Band minimum with Raman-type spin–orbit coupling, in a rectangular lattice with plane group pm

A spin-½ particle in the infinite plane has H = p² + 0.3 p₁σy + 0.05 σz + V, where p₁ and p₂ are the components of −i∇ along ∇x and across it (on the side of ∇y), and

V = −0.2 C₁ − 0.1 C₂ + 0.1 C₃
C₁ = sin y
C₂ = cos x
C₃ = cos x cos y

The coordinates are the phases bᵢ·r of the cell's reciprocal basis, so ∇² = ∂x² + 0.75∂y², with energies in units of ħ²b₁²/2m. Reciprocal vectors G = (h, j) have integer entries, and |G|² = h² + 0.75j². Bound its least energy E₁ over all Bloch vectors. Γ is the point k = 0.

Bounds are rounded outwards (lower ones down, upper ones up), and squared distances are rounded up. Percentages come from the printed numbers.

Term by term V ≥ −(0.2×1 + 0.1×1 + 0.1×1) = −0.4, and subdividing the cell proves V ≥ v = −0.324. First bound E₀, the least energy of p² + V, whose eigenfunction is positive and so fully symmetric.

function | t = p² | mean square
f₁ = 1 | 0 | 1
f₂ = sin y | 0.75 | 1/2
f₃ = cos x | 1 | 1/2
f₄ = cos x cos y | 1.75 | 1/4
f₅ = cos x sin y | 1.75 | 1/4
f₆ = cos 2y | 3 | 1/2
f₇ = cos x sin 2y | 4 | 1/4

C₁f₁ = f₂
C₂f₁ = f₃
C₃f₁ = f₄
Vf₁ = −0.2 f₂ − 0.1 f₃ + 0.1 f₄
C₁f₂ = (1/2) f₁ − (1/2) f₆
C₂f₂ = f₅
C₃f₂ = (1/2) f₇
Vf₂ = −0.1 f₁ − 0.1 f₅ + 0.1 f₆ + 0.05 f₇

Orthogonal to f₁ and f₂, p² + V ≥ t + v ≥ 0.75 − 0.324 = 0.426. So E = −0.035 is a lower bound if the Schur complement of p² + V − E on f₁ and f₂ is nonnegative. Each other function lowers that by at most the product of its couplings over t + v − E, which leaves [[a, b], [b, c]], with
a = 0.035 − 0.005/0.711 − 0.0025/1.461 ≥ 0.0262
c = 0.3925 − 0.0025/1.461 − 0.005/2.711 − 0.000625/3.711 ≥ 0.3887
b = −0.1
As a > 0 and ac ≥ b², E₀ ≥ −0.035. From above, f₁ + u f₂ has energy (−0.2 u + 0.375 u²)/(1 + 0.5 u²), and u = 0.26 gives E₀ ≤ −0.025. More functions give −0.03227 ≤ E₀ ≤ −0.03226.

Without V the least energy is min [p² − √(0.09 p² + 0.0025)] = −0.05, so E₁ ≥ −0.3740. Multiplying the minimizing spinor plane wave by that eigenfunction gives E₁ ≤ E₀ − 0.05 ≤ −0.0822. Completing squares, H = (p₁ + 0.15σy)² + p₂² − 0.0225 + 0.05σz + V. A gauge field, even a matrix one, can't bring the kinetic energy below that of the spinor's modulus, so this diamagnetic inequality gives E₁ ≥ E₀ − 0.0225 − 0.05 ≥ −0.1048. Or give a share s of p² to the spin terms and the rest to V, and add the two parts' least energies. These rows include the best of s = 0.1, 0.2, …, 0.9:

s | spin part ≥ | lattice part ≥ | E₁ ≥
0.2 | −0.1181 | −0.0399 | −0.1580
0.4 | −0.0674 | −0.0517 | −0.1191
0.6 | −0.0542 | −0.0728 | −0.1270

V's symmetries, with the spin turned to match and time reversed for each reflection, leave 1/2 of the zone, a quadrilateral with corners X = (1/2, 0), X′ = (−1/2, 0), S = (1/2, 1/2) and S′ = (−1/2, 1/2). Keep 82 spinor waves, and use H ≥ p² − 0.3 |p| − 0.374 on the rest, with |p| ≥ |G| − max |k|, in a Schur complement at energy 0.5, to get a lower matrix. Cut the domain into cells, and let μ be the lower matrix's least eigenvalue at k, which is at most the lowest band there. For any point c, μ − |k − c|² is concave in k, so its least value at the corners bounds the whole cell. With rounded entries, eight triangles give E₁ ≥ −0.0997:

corners | μ there | c | squared distance to c | least difference
(0, 0), X′, (−1/4, 1/8) | −0.0828, 0.0406, −0.0505 | (−0.13, 0) | 0.0169, 0.1369, 0.0262 | −0.0997
(0, 0), (−1/4, 1/8), (0, 1/4) | −0.0828, −0.0505, −0.0435 | (−0.07, 0.04) | 0.0061, 0.0379, 0.0380 | −0.0889
(0, 1/4), X′, S′ | −0.0435, 0.0406, 0.1468 | (−0.18, 0.16) | 0.0385, 0.1216, 0.1891 | −0.0820
(0, 1/4), (0, 1/2), S′ | −0.0435, 0.0241, 0.1468 | (−0.09, 0.29) | 0.0093, 0.0412, 0.2012 | −0.0544
(0, 1/4), S, (0, 1/2) | −0.0435, 0.1468, 0.0241 | (0.09, 0.29) | 0.0093, 0.2012, 0.0412 | −0.0544
(1/4, 1/8), (0, 0), (0, 1/4) | −0.0505, −0.0828, −0.0435 | (0.07, 0.04) | 0.0379, 0.0061, 0.0380 | −0.0889
X, (0, 0), (1/4, 1/8) | 0.0406, −0.0828, −0.0505 | (0.13, 0) | 0.1369, 0.0169, 0.0262 | −0.0997
X, S, (0, 1/4) | 0.0406, 0.1468, −0.0435 | (0.18, 0.16) | 0.1216, 0.1891, 0.0385 | −0.0820

Ritz's value at Γ gives E₁ ≤ −0.082747. The slack is the distance to the best upper bound, as a share of E₀ − E₁ ≈ 0.0505. Now bisect the worst cell repeatedly, each half keeping its parent's bound if that is better. Here the corner values and distances aren't rounded.

method | E₁ ≥ | slack | time
diamagnetic | −0.1048 | 44% | –
sharing, s = 0.4 | −0.1191 | 72% | –
two triangles | −0.2182 | 268% | 11 ms
eight triangles | −0.0988 | 32% | 61 ms
30 triangles | −0.08340 | 1.3% | 0.3 s
120 triangles | −0.082748 | 0.0020% | 1.0 s

So −0.082748 ≤ E₁ ≤ −0.082747. The spin terms gain between 1.00 and 1.01 times what they do without V. At other couplings:

spin–orbit terms times | E₀ − E₁ | without V | a near-best k
0.5 | [0.0501, 0.0502] | 0.0500 | (0, 0)
1 | [0.0504, 0.0505] | 0.0500 | (0, 0)
1.5 | [0.0633, 0.0634] | 0.0630 | (0.20, 0)